Sharing the kinetic energy among the terms of the potential −4/r + r^(3/2)

In the continuum in three dimensions, H = −∇² + V(r) (ħ = 1, mass ½), with V(r) = −4/r + r^(3/2). Bound the lowest level E for ℓ = 0, ℓ = 1 and ℓ = 3 by splitting H into two one-term problems. Errors, in brackets, are relative to the kinetic energy.

Bounds are rounded outwards (lower ones down, upper ones up), and the scaled levels ε are rounded down. Errors come from the printed numbers.

Give each term a share x of T = −∇². The lowest level of a sum is at least the sum of the lowest levels, which by scaling are 16ε/x for −4/r and x^(3/7) ε for r^(3/2). Each ε is the level for coefficients of unit size. It depends on λ, where the centrifugal term is (λ² − ¼)/r². For −1/r, ε = −1/(1 + 2λ)². Validated node counts bound ε from below in the other cases. The best shares make ⟨T⟩ equal in the pieces' own ground states. Next, λ²/r² can have its own shares y, so that a piece's kinetic part is proportional to x(−d²/dr² − 1/(4r²)) + yλ²/r², and its own λ is λ√(y/x). The best y make the pieces agree on ⟨1/r²⟩ too. Moments are uncertified, as is a piece's slack, which is its energy in the true state minus its lowest level. Errors are measured from the middle of the true level's interval.

For ℓ = 0, λ = 0.5, and the true level has −3.34887 < E < −3.34886, ⟨T⟩ ≈ 4.84 and ⟨1/r²⟩ ≈ 9.35. With ε = −0.25 and 2.70809, equal shares give −8.000 + 2.012, or E ≥ −5.99 (55%), and ⟨T⟩ ≈ 16.0 and 1.72. Shares 0.9157 and 0.0843 give −4.36824 + 0.93822, or E ≥ −3.431 (1.7%), with ⟨T⟩ ≈ 4.77 and 4.77, and ⟨1/r²⟩ ≈ 9.54 and 6.59. With both kinds of share:
term | x | y | own λ | ε | level | ⟨1/r²⟩ | share of slack
−4/r | 0.87 | 0.9588 | 0.52490 | −0.238002 | −4.3770 | 9.35 | 21%
r^(3/2) | 0.13 | 0.0412 | 0.28148 | 2.35373 | 0.9818 | 9.35 | 79%
This sums to E ≥ −3.396 (0.97%), so y removes 43% of the error. The radial function exp(−½r/b) has ⟨H⟩ ≈ 0.25/b² − 2/b + 5.81586b^(3/2). At b = 0.226 that is 4.8947 − 8.8496 + 0.6249, so E ≤ −3.330 (0.39%). The radial function exp(−½(r/b)^1.1) has ⟨H⟩ ≈ 0.3529315/b² − 2.37215/b + 4.26481b^(3/2). At b = 0.27 that is 4.84131 − 8.78574 + 0.59834, so E ≤ −3.3460 (0.059%).

For ℓ = 1, λ = 1.5, and the true level has 1.28336 < E < 1.28337, ⟨T⟩ ≈ 2.99 and ⟨1/r²⟩ ≈ 0.909. With ε = −0.0625 and 4.25082, equal shares give −2.000 + 3.158, or E ≥ 1.15 (4.5%), and ⟨T⟩ ≈ 4.00 and 2.71. Shares 0.579 and 0.421 give −1.7271 + 2.9339, or E ≥ 1.206 (2.6%), with ⟨T⟩ ≈ 2.98 and 2.99, and ⟨1/r²⟩ ≈ 0.994 and 0.815. With both kinds of share:
term | x | y | own λ | ε | level | ⟨1/r²⟩
−4/r | 0.36 | 0.669 | 2.0448 | −0.0386038 | −1.7157 | 0.916
r^(3/2) | 0.64 | 0.331 | 1.0787 | 3.61428 | 2.9851 | 0.916
This sums to E ≥ 1.269 (0.48%), so y removes 81% of the error. The radial function r exp(−½(r/b)^1.4) has ⟨H⟩ ≈ 0.980303/b² − 1.95642/b + 3.95132b^(3/2). At b = 0.572 that is 2.99618 − 3.42031 + 1.70937, so E ≤ 1.2853 (0.065%).

For ℓ = 3, λ = 3.5, and the true level has 5.314462 < E < 5.314463, ⟨T⟩ ≈ 3.61 and ⟨1/r²⟩ ≈ 0.238. With ε = −0.015625 and 7.10007, equal shares give −0.500 + 5.275, or E ≥ 4.77 (15%), and ⟨T⟩ ≈ 1.00 and 4.52. Shares 0.263 and 0.737 give −0.9506 + 6.2296, or E ≥ 5.279 (0.98%), with ⟨T⟩ ≈ 3.61 and 3.62, and ⟨1/r²⟩ ≈ 0.258 and 0.233. With both kinds of share:
term | x | y | own λ | ε | level | ⟨1/r²⟩
−4/r | 0.11 | 0.295 | 5.7317 | −0.00643767 | −0.93639 | 0.238
r^(3/2) | 0.89 | 0.705 | 3.1151 | 6.56901 | 6.24899 | 0.238
This sums to E ≥ 5.3126 (0.052%), so y removes 95% of the error. The radial function r³ exp(−½(r/b)^1.7) has ⟨H⟩ ≈ 2.812342/b² − 1.64997/b + 4.310109b^(3/2). At b = 0.882 that is 3.615189 − 1.870714 + 3.570188, so E ≤ 5.31467 (0.0057%).